Delsarte–Yudin and Cohn–Woo three-point bounds for 9 axes on ℝP² with the frame potential (1 − r²)⁵

N = 9 undirected axes in ℝ³ act as classical particles. Two at an angle θ have the distance r = sin θ. The energy E sums (1 − r²)⁵ over all 36 pairs, and E₀ is its minimum.

Bounds are rounded outwards (lower ones down, upper ones up) after allowing for numerical error, which can move even a round value. The percentages that pairs and triples leave or close come from the printed bounds, and shares of the slack are rounded so that they add up.

With t = cos²θ, a pair has f(t) = t⁵. The zonal polynomials of ℝP² are P₁ = (3t − 1)/2, P₂ = (35t² − 30t + 3)/8, P₃ = (231t³ − 315t² + 105t − 5)/16, P₄ = (6435t⁴ − 12012t³ + 6930t² − 1260t + 35)/128, … By the addition theorem, each structure factor S_k = 1 + (2/9) Σ_pairs P_k(t) is a sum of squares. For h = Σ c_k P_k,
E = 40.5 c₀ − 4.5 h(1) + Σ_pairs (f − h) + 4.5 Σ_(k≥1) c_k S_k,
so E₀ ≥ 40.5 c₀ − 4.5 h(1) if h ≤ f and c₁, c₂, … ≥ 0.

Where should h touch f? The uniform moments are ⟨t^j⟩ = 1/3, 1/5, 1/7, … If S₁ to S_m vanished, a particle's 8 partners would have Σ t^j = 9⟨t^j⟩ − 1 = 2, 4/5, 2/7, … up to j = m. Rule m, the Gauss or Radau quadrature for these sums, puts w partners at each root t of a polynomial. As f's derivatives are nonnegative, its Hermite interpolant there is an h ≤ f. Each has c_k ≥ 0, and proves E₀ ≥ 4.5 Σ w f. The last column is the rule's own 1 + Σ w P_(m+1)(t), which no real configuration can make negative. All entries are calculated from the unrounded t and w.
m | polynomial | t (w) | f(t) | lower bound | S_(m+1)
1 | 4t − 1 | 1/4 (8) | 0.0009766 | 0.035 | −1.3
2 | t(5t − 2) | 0 (3), 2/5 (5) | 0, 0.01024 | 0.2303 | 0.49
At m = 3, 35t² − 10t − 1 has a root outside (0, 1). Rule 2 has S₄ = 3.2, S₅ = −0.59, S₆ = 0.84, S₇ = 1.4, S₈ = 1.9. Imposing S_k ≥ 0 up to k = 14 gives 0.2449.

For an explicit h of degree 2, round the nodes to 0, 0.4, 0.4 (doubled where h is tangent). Calculated unrounded and shown to 5 decimals, f's divided differences are
order 0: 0, 0.01024, 0.01024
order 1: 0.0256, 0.128
order 2: 0.256
h = 0.0256t + 0.256t(t − 0.4)
= −0.0768t + 0.256t²
= 0.0256 + 0.09509 P₁ + 0.05851 P₂.
Here f − h = t(t − 0.4)² f⁽³⁾(ξ)/6 ≥ 0, h(1) = 0.1792 and E₀ ≥ 0.230.

Could real particles follow rule 2? Call its shells A, B. The polynomials ℓ_a = Σ ℓ_ak P_k that are 1 on shell a and 0 on the others are 0.1667 − 1.6667 P₁, 0.8333 + 1.6667 P₁. Sums of their products would be uniform averages, so a pair in shell c, at t, would carry 9 Σ ℓ_ak ℓ_bk P_k(t)/n_k − ℓ_a(1)δ_bc − ℓ_b(1)δ_ac triangles with the other sides a and b, where n_k = 1, 5 counts harmonics. The table uses the unrounded t and ℓ.
ab on c | Gram determinant (best signs) | count
AA on A | 1 | 0.75
AB on A | 0.6 | 1.25
BB on A | 0.2 | 3.75
AA on B | 0.6 | 0.75
AB on B | 0.2 | 2.25
BB on B | 0.306 | 1.75
The counts aren't all integers.

For three distinct particles x, y, z let u = x·y, v = x·z, p = y·z − uv and q = (1 − u²)(1 − v²). The zonal polynomials of the azimuths about x become Q₀ = 1, Q₁ = p, Q₂ = 2p² − q, Q₃ = 4p³ − 3pq, Q₄ = 8p⁴ − 8p²q + q², Q₅ = 16p⁵ − 20p³q + 5pq², … Averaged over triples, for i, j of the parity of k, M_k[i, j] = 7⟨u^i v^j Q_k⟩ + ⟨u^(i+j) (1 − u²)^k⟩ is positive semidefinite, by the same addition theorem, and the Gram determinant requires q ≥ p². A semidefinite program adds this up to total degree D, and interval arithmetic verifies its bound.
D | moments | nearest shells t (w) with w > 0.06, uncertified | lower bound | seconds
8 | 14 | 0.01 (3.2), 0.41 (4.8) | no gain | 0.2
12 | 33 | 0.0002 (0.7), 0.01 (2.4), 0.17 (0.4), 0.42 (4.6) | 0.2604 | 0.2
16 | 63 | 0.003 (1.5), 0.03 (1.8), 0.36 (0.5), 0.42 (4.2) | 0.2741 | 0.8
20 | 107 | 0.004 (2.1), 0.06 (1.4), 0.42 (4.6) | 0.2764 | 3.2
24 | 168 | 0.01 (2.5), 0.09 (0.9), 0.39 (2.5), 0.44 (2.1) | 0.2797 | 37
At D = 20 and 24 the partners aren't all resolved into sharp shells. Each t is a group's mean, and the rms spread about the means is 0.02 and 0.02.

The best of 1000 numerical descents has, numerically, the point group C2h, 6 kinds of site (2 + 2 + 2 + 1 + 1 + 1) and the Delaunay coordinations 5 (×6), 6 (×3), with t from 4×10⁻⁵ to 0.487. Its verified energy gives 0.2797 ≤ E₀ ≤ 0.3003. Pairs alone leave 18% of the upper bound. Triples close 0% of that at D = 8, 28.0% at D = 12, 52.7% at D = 16, 56.9% at D = 20 and 62.8% at D = 24, leaving 6.9%.

At D = 16 the gain over pairs (uncertified) falls to under 1% without M₁, 31% without M₂, 1% without M₃, 48% without M₄ and 46% without M₅. It stays above 95% without any one of q ≥ p² and M₀. These tests don't cover the other constraints. At D = 24, S₁ to S₆ are 0.012, 0.028, 0.60, 2.7, 0.23, 0.32 in the relaxed optimum and 0.025, 0.016, 0.65, 2.6, 0.12, 0.74 in the trial. On the trial, the certificate's slack comes from M₄ (22%), penalized triangles (17%), M₁ (16%), M₅ (11%), M₉ (7%), M₈ (6%), M₇ (6%), M₃ (6%) and smaller terms (9%).